Boundary terms in a cluster bound for the ionic Hubbard model on the square lattice of plaquettes at n = 1/2

Spin-½ electrons move on an infinite two-dimensional lattice with sites A, B, C and D in each cell. Each cell's bonds, with the far end's cell offset in brackets, are of two types:
  α (in plaquettes): A–B, A–C, B–D, C–D, with t = 1
  β (between plaquettes): B–A(1,0), D–C(1,0), C–A(0,1), D–B(0,1), with t = 0.3
Each site has four bonds.

  H = −Σ_bonds t T_ij + Σ_sites [U d_i + ε n_i],

with T_ij = Σ_σ (c†_iσ c_jσ + h.c.), n_i = n_i↑ + n_i↓ and d_i = n_i↑ n_i↓. Here U = 2; ε = −2 on A and D; ε = 2 on B and C. There are n = 1/2 electrons per site, or 2 per cell, and e is the ground-state energy per site.

Take the cluster A00 B00 C00 D00 A01 B01, with sites numbered 1 to 6 in that order. Sites are named by position, so B10 is site B of cell (1,0). Which equalities between the means of equivalent operators raise its lower bound on e most, starting from equal weights?

Bounds are rounded outwards (lower ones down, upper ones up). Gaps and percentages come from the printed numbers.

Averaging a ground state over the lattice's symmetries keeps its energy and gives equivalent terms equal means. The equivalent sites are A ~ D and B ~ C. So if a cluster operator h has the same total coefficient, for each type of term, as one cell of H − μ Σ n_i, then 4e − 2μ = ⟨h⟩, which is at least the lowest level λ of h over all sectors of particle number and Sᶻ. Each bound has its own best μ, and a cluster's means refer to a mixture of the lowest states of h with the right density. The cluster has the bonds α 12 13 24 34 56, β 35 46. Equal weights give
  h = −0.8(T_12 + T_13 + T_24 + T_34 + T_56) − 0.6(T_35 + T_46) + (4/3)(d_1 + d_2 + d_3 + d_4 + d_5 + d_6) − (4/3)(n_1 + n_4 + n_5) + (4/3)(n_2 + n_3 + n_6) − μ[(2/3)(n_1 + n_2 + n_3 + n_4 + n_5 + n_6)],
and e ≥ −1.4155 at μ ≈ −1.23. The largest sector has 400 states. Some of the means that should agree are (uncertified)
  d_1 0.051, d_4 0.070, d_5 0.030;
  n_1 0.815, n_4 0.804, n_5 0.898;
  n_2 0.167, n_3 0.203, n_6 0.113;
  T_12 0.690, T_13 0.641, T_24 0.664, T_34 0.758, T_56 0.579.

Upper bounds come from trial states. Uncorrelated sites, filled at random so as to minimize just the on-site terms, have energy −1. A Hartree–Fock state (local spins up to 0.37, hardly any net spin) gives e ≤ −1.2922. Separate strips holding 3/4 of the bonds, in matrix-product states of bond dimension 20, give e ≤ −1.3193. A gap is the distance from a lower bound to −1.3193, relative to the energy −1 + 1.3193 = 0.3193 gained over the uncorrelated sites.

If operators F and G are equivalent in the lattice, a multiple of F − G may be added to h, and the best one forces ⟨F⟩ = ⟨G⟩. We write S_i for the spin at i, X_ij = Σ_σ (c†_iσ c_jσ + h.c.) n_i,−σ, Y_ij = Σ_σ (c†_iσ c_jσ + h.c.)(n_i,−σ − n_j,−σ)² and S_ij = ½ c†_i σ c_j + h.c. (σ being the Pauli matrices). For the five types of operator whose means disagree most, among simple ones on up to three orbitals, imposing just the most violated relation gives
  n_5 T_34 − n_4 T_56, with mean 0.216: e ≥ −1.4097;
  Y_34 − Y_56, with mean 0.186: e ≥ −1.4092;
  T_34 − T_56, with mean 0.179: e ≥ −1.4116;
  X_43 − X_56, with mean 0.136: e ≥ −1.4105;
  n_1 T_34 − n_4 T_13, with mean 0.118: e ≥ −1.4137.
Each step below makes such trials and keeps the best, reoptimizing all coefficients. An arrow is a translation, and ~ another symmetry.
step | F | G | their sites | ⟨F⟩, ⟨G⟩ before | both after | lower bound | its rise as a share of the starting gap
1 | Y_34 | Y_56 | C00 D00 ~ A01 B01 | 0.292, 0.106 | 0.205 | −1.4092 | 6.5%
2 | n_5 | n_4 | A01 ~ D00 | 0.939, 0.733 | 0.823 | −1.3978 | 12%
3 | T_56 | T_13 | A01 B01 ~ A00 C00 | 0.739, 0.499 | 0.647 | −1.3891 | 9.0%
4 | T_46 | T_35 | D00 B01 ~ C00 A01 | 0.629, 0.402 | 0.489 | −1.3843 | 5.0%
5 | n_5 T_34 | n_4 T_56 | A01 C00 D00 ~ D00 A01 B01 | 0.461, 0.399 | 0.420 | −1.3833 | 1.0%
6 | X_14 | X_41 | A00 D00 ~ D00 A00 | 0.368, 0.250 | 0.325 | −1.3824 | 0.9%
7 | n_3 | n_6 | C00 ~ B01 | 0.181, 0.140 | 0.153 | −1.3759 | 6.8%
8 | S_4·S_35 | S_5·S_46 | D00 C00 A01 ~ A01 D00 B01 | −0.037, −0.109 | −0.067 | −1.3730 | 3.0%
9 | S_1·S_34 | S_4·S_12 | A00 C00 D00 ~ D00 A00 B00 | −0.205, −0.262 | −0.219 | −1.3716 | 1.5%
10 | n_3 n_4 | n_2 n_4 | C00 D00 ~ B00 D00 | 0.089, 0.062 | 0.077 | −1.3698 | 1.9%
11 | n_4 T_12 | n_4 T_13 | D00 A00 B00 ~ D00 A00 C00 | 0.429, 0.373 | 0.394 | −1.3670 | 2.9%
12 | X_42 | X_56 | D00 B00 ~ A01 B01 | 0.186, 0.137 | 0.160 | −1.3648 | 2.3%

At step 7 the largest mismatch, 0.055 between R_645 and R_345 (with R_kij = c†_k↑ c†_k↓ (c_i↓ c_j↑ + c_j↓ c_i↑) + h.c.), would have gained 0.0011, against 0.0065 for the one kept. Steps 1, 5, 6, 8, 9, 10, 11 and 12 bring in operators that h did not contain. Rounded to three decimals, the final certificate, at μ = −1.616, adds to h
  0.19(Y_34 − Y_56) + 0.354(n_5 − n_4) + 0.484(T_56 − T_13) + 0.289(T_46 − T_35) − 0.023(n_5 T_34 − n_4 T_56) + 0.087(X_14 − X_41) + 1.581(n_3 − n_6) + 0.289(S_4·S_35 − S_5·S_46) + 0.205(S_1·S_34 − S_4·S_12) + 1.692(n_3 n_4 − n_2 n_4) + 0.4(n_4 T_12 − n_4 T_13) + 0.306(X_42 − X_56).
With 0, 1, 2, … electrons the lowest levels are about 0.00, −1.29, −2.227, −2.227, −2.227, −2.228, −2.10, −1.65, −1.17, 0.84, 3.30, 11.52, 20.93. The proved minimum gives e ≥ [−2.2281 − 1.616 × 2]/4 ≥ −1.3651. A separate certificate, not shown, has less rounded coefficients, and its own minimum over all particle numbers gives −1.3648.

Optimizing the weights of H's terms imposes 13 relations and gives −1.3653. Whole families, with P_ij = c†_i↑ c†_i↓ c_j↓ c_j↑ + h.c., add to that:
family | more relations | lower bound | share of that gap closed
+ n_k S_i·S_j | 14 | −1.3618 | 7.6%
+ X_ij | 14 | −1.3623 | 6.5%
+ S_i·S_j | 5 | −1.3624 | 6.3%
+ S_k·S_ij | 14 | −1.3625 | 6.1%
+ n_i n_j | 5 | −1.3626 | 5.9%
+ Y_ij | 5 | −1.3630 | 5.0%
+ n_k n_i n_j | 4 | −1.3636 | 3.7%
+ n_k T_ij | 14 | −1.3636 | 3.7%
+ R_kij | 14 | −1.3636 | 3.7%
+ n_i d_j | 14 | −1.3647 | 1.3%
+ d_k T_ij | 14 | −1.3649 | 0.9%
+ P_ij | 5 | −1.3651 | 0.4%
+ the families on up to two orbitals together | 53 | −1.3594 | 13%
The first eight families' largest mismatches at the optimized weights are n_4 S_5·S_6 −0.005 against n_5 S_3·S_4 −0.035; X_43 0.166 against X_56 0.089; S_5·S_6 −0.015 against S_3·S_4 −0.049; S_5·S_34 −0.048 against S_4·S_56 −0.098; n_3 n_4 0.082 against n_5 n_6 0.030; Y_34 0.212 against Y_56 0.115; n_3 n_4 n_5 0.050 against n_4 n_5 n_6 0.009; n_4 T_35 0.257 against n_5 T_46 0.212.
The families d_k S_i·S_j and d_i d_j, with 19 relations in all, gain next to nothing alone and have no row. The last row took 3 s from a warm start, and the twelve chosen relations reach 90% of its gain over their starting point.

The gap 0.0401 of the best bound splits among the terms of H by the difference of their uncertified means:
term | coefficient per site | mean in the bound | in the best trial state | part of the gap
d_i on A and D | 1 | 0.056 | 0.048 | −0.008
n_i on A and D | −1 | 0.842 | 0.855 | −0.013
d_i on B and C | 1 | 0.005 | 0.004 | −0.001
n_i on B and C | 1 | 0.158 | 0.145 | −0.013
T_ij on α bonds | −1 | 0.629 | 0.643 | −0.014
T_ij on β bonds | −0.3 | 0.355 | 0.059 | 0.089

Result: −1.3594 ≤ e ≤ −1.3193, a gap of 13%. The lower bound comes from adding the families on up to two orbitals together, by a separate certificate that is not shown. The best mean-field energy found, −1.2922, is too high by 0.0271 to 0.0672.